Weighted clusters for a compass–Γ-type model on a bond-depleted face-centred cubic lattice, K = (1, 1), Γ = 1

Spins 1/2 with Pauli matrices σ = (X, Y, Z) sit on an infinite face-centred cubic lattice with 1/6 of its bonds removed. Its 3D cell has two sites (A, B), and B(−1,−1,0) is B shifted by (−1,−1,0) cells. Each cell's ten bonds form two symmetry classes:
class 1, K₁ = 1: x-bonds A–B, A–B(−1,−1,0), A–B(−1,0,−1), A–B(0,−1,−1); y-bonds A–B(−1,0,0), A–B(0,−1,0), A–B(0,0,−1), A–B(−1,−1,−1) (making a connected net)
class 2, K₂ = 1: x-bond A–A(0,1,0); y-bond A–A(1,0,0) (making sheets)
H = Σ K σᵞᵢσᵞⱼ + Γ Σ (σᵅᵢσᵝⱼ + σᵝᵢσᵅⱼ) counts each bond once, with Γ = 1. Here γ is the bond's own axis, and α and β are the other two. Bound the ground-state energy per site, e.

Bounds are rounded outwards (lower ones down, upper ones up). Gaps and percentages come from the printed numbers.

Let k₁, k₂ be the means of ⟨σᵞσᵞ⟩ over each class and g₁, g₂ those of ⟨σᵅσᵝ + σᵝσᵅ⟩ over each class. Then e = 4k₁ + k₂ + 4g₁ + g₂. A symmetry that permutes the bonds' axes permutes X, Y and Z with them, by a rotation that includes time reversal if the permutation is odd. One bond is diagonal in Bell states, with levels −1, −1, −1, 3. Term by term, e ≥ −5 × 1 = −5.0000.

Any state bounds e from above. These repeat a unit along the given cell vectors, perhaps with commuting or disjoint gates on top, so that interval arithmetic can evaluate them on the infinite lattice.
optimized unit | repeated by | e ≤
four unentangled spins | (1,1,0) (1,0,−1) (1,−1,0) | −3.9641
four spins with 20 commuting gates exp(−iθSᶻSᶻ), one a bond, in local axes | (1,1,0) (1,0,−1) (1,−1,0) | −3.9723
one 8-site cluster | (1,0,1) (1,0,−1) (0,2,0) | −3.9683
one 8-site cluster joined by two 4-site gates | (1,0,1) (1,0,−1) (0,2,0) | −3.9706

For Anderson's cluster bound, spread one cell's total couplings, 8 for k₁, 2 for k₂, 8 for g₁ and 2 for g₂, over the matching terms in a cluster, to make an operator W. Averaged over its symmetry copies, ⟨W⟩ = 2e in the ground state, so e ≥ λ/2 for its lowest eigenvalue λ. The weights can be tuned, and other terms added with weights that cancel over equivalent places, since neither changes that average. These are five of 38 clusters tried with tuned weights, each the best trade-off of bound and simplicity in its size range, except IV, picked as a weaker contrast:
I, A with four of its twelve neighbours: A, A(−1,0,0), B(−1,−1,−1), A(0,−1,0), B(−1,−1,0)
II, a class-2 square with two of its 26 neighbours: A, A(1,0,0), A(1,1,0), A(0,1,0), B, B(0,0,−1)
III, a class-1 square with four of its 26 neighbours: A, B, A(1,1,0), B(0,0,−1), A(1,0,0), A(0,1,0), B(0,1,−1), B(0,−1,−1)
IV, a class-2 bond with six of its 18 neighbours: A, A(0,1,0), A(0,−1,0), A(0,2,0), B, B(−1,0,0), B(0,0,−1), B(−1,0,−1)
V, B with its eight neighbours and two further sites: B, A, A(1,0,0), A(0,1,0), A(0,0,1), A(1,1,0), A(1,0,1), A(0,1,1), A(1,1,1), B(0,0,1), B(0,0,−1)

The table has certified lower bounds on e, with the number of free weights in brackets. The gap is from a row's best bound to the best trial state's energy, relative to that energy's magnitude, 3.9723.
cluster | sites | bonds by class | equal weights | tuned weights | added pair terms | added four-site terms | gap | seconds
I | 5 | 6+2 | −4.1713 | −4.0114 (4) | −3.9845 (27) | −3.9835 (78) | 0.28% | 0.7
II | 6 | 8+4 | −3.9823 | none free | none free | none free | 0.25% | 0.1
III | 8 | 12+4 | −4.0482 | −3.9821 (12) | −3.9819 (82) | not run | 0.24% | 10
IV | 8 | 8+3 | −4.5129 | −4.1029 (4) | −3.9877 (25) | not run | 0.39% | 1
V | 11 | 16+8 | −3.9818 | −3.9818 (2) | −3.9817 (24) | not run | 0.24% | 5
On V, tuned weights close none of the gap from −3.9818 and added pair terms 1.1%.

Number the sites of II from 1 to 6. Equal weights put 1 for k₁ on 1–5, 1–6, 2–5, 2–6, 3–5, 3–6, 4–5, 4–6; 0.5 for k₂ on 1–2, 1–4, 2–3, 3–4; 1 for g₁ on 1–5, 1–6, 2–5, 2–6, 3–5, 3–6, 4–5, 4–6; 0.5 for g₂ on 1–2, 1–4, 2–3, 3–4. Interval Cholesky factorization proves W ≥ −7.9645, so e ≥ −3.9823.

The best lower bound is the table's entry for V with added pair terms, whose certificate isn't printed. So −3.9817 ≤ e ≤ −3.9723, which is 0.0082 to 0.0176 below the unentangled state's −3.9641.
uncertified mean | optimum of cluster V | best trial state | difference × coefficient in e
k₁ | −0.2877 | −0.2883 | −0.0024
k₂ | −0.5270 | −0.5124 | 0.0146
g₁ | −0.5754 | −0.5767 | −0.0052
g₂ | −0.0021 | 0.0001 | 0.0022
The last column adds up to 0.0092, which differs from cluster V's gap of 0.0094 owing to rounding.

Retuning cluster III, without added terms, at other values of Γ gives these bounds, beside its uncertified means:
Γ | e ≥ | k₁ | k₂ | g₁ | g₂
0.25 | −2.9700 | −0.58 | −0.56 | −0.09 | 0.01
0.5 | −3.1263 | −0.52 | −0.56 | −0.24 | −0.002
0.75 | −3.4715 | −0.41 | −0.54 | −0.44 | −0.01
1.25 | −4.6185 | −0.16 | −0.51 | −0.69 | −0.02
1.5 | −5.3826 | 0.01 | −0.43 | −0.81 | −0.10
2 | −7.2772 | 0.27 | −0.14 | −0.93 | −0.37
Used as a trial state at another Γ, the original ground state has energy e + (4g₁ + g₂)(Γ − 1), which can't be below that row's bound. Since e ≤ −3.9723, Γ = 1.25 gives 4g₁ + g₂ ≥ (−4.6185 + 3.9723)/0.25 ≥ −2.585 and Γ = 0.75 gives 4g₁ + g₂ ≤ (−3.4715 + 3.9723)/(−0.25) ≤ −2.003.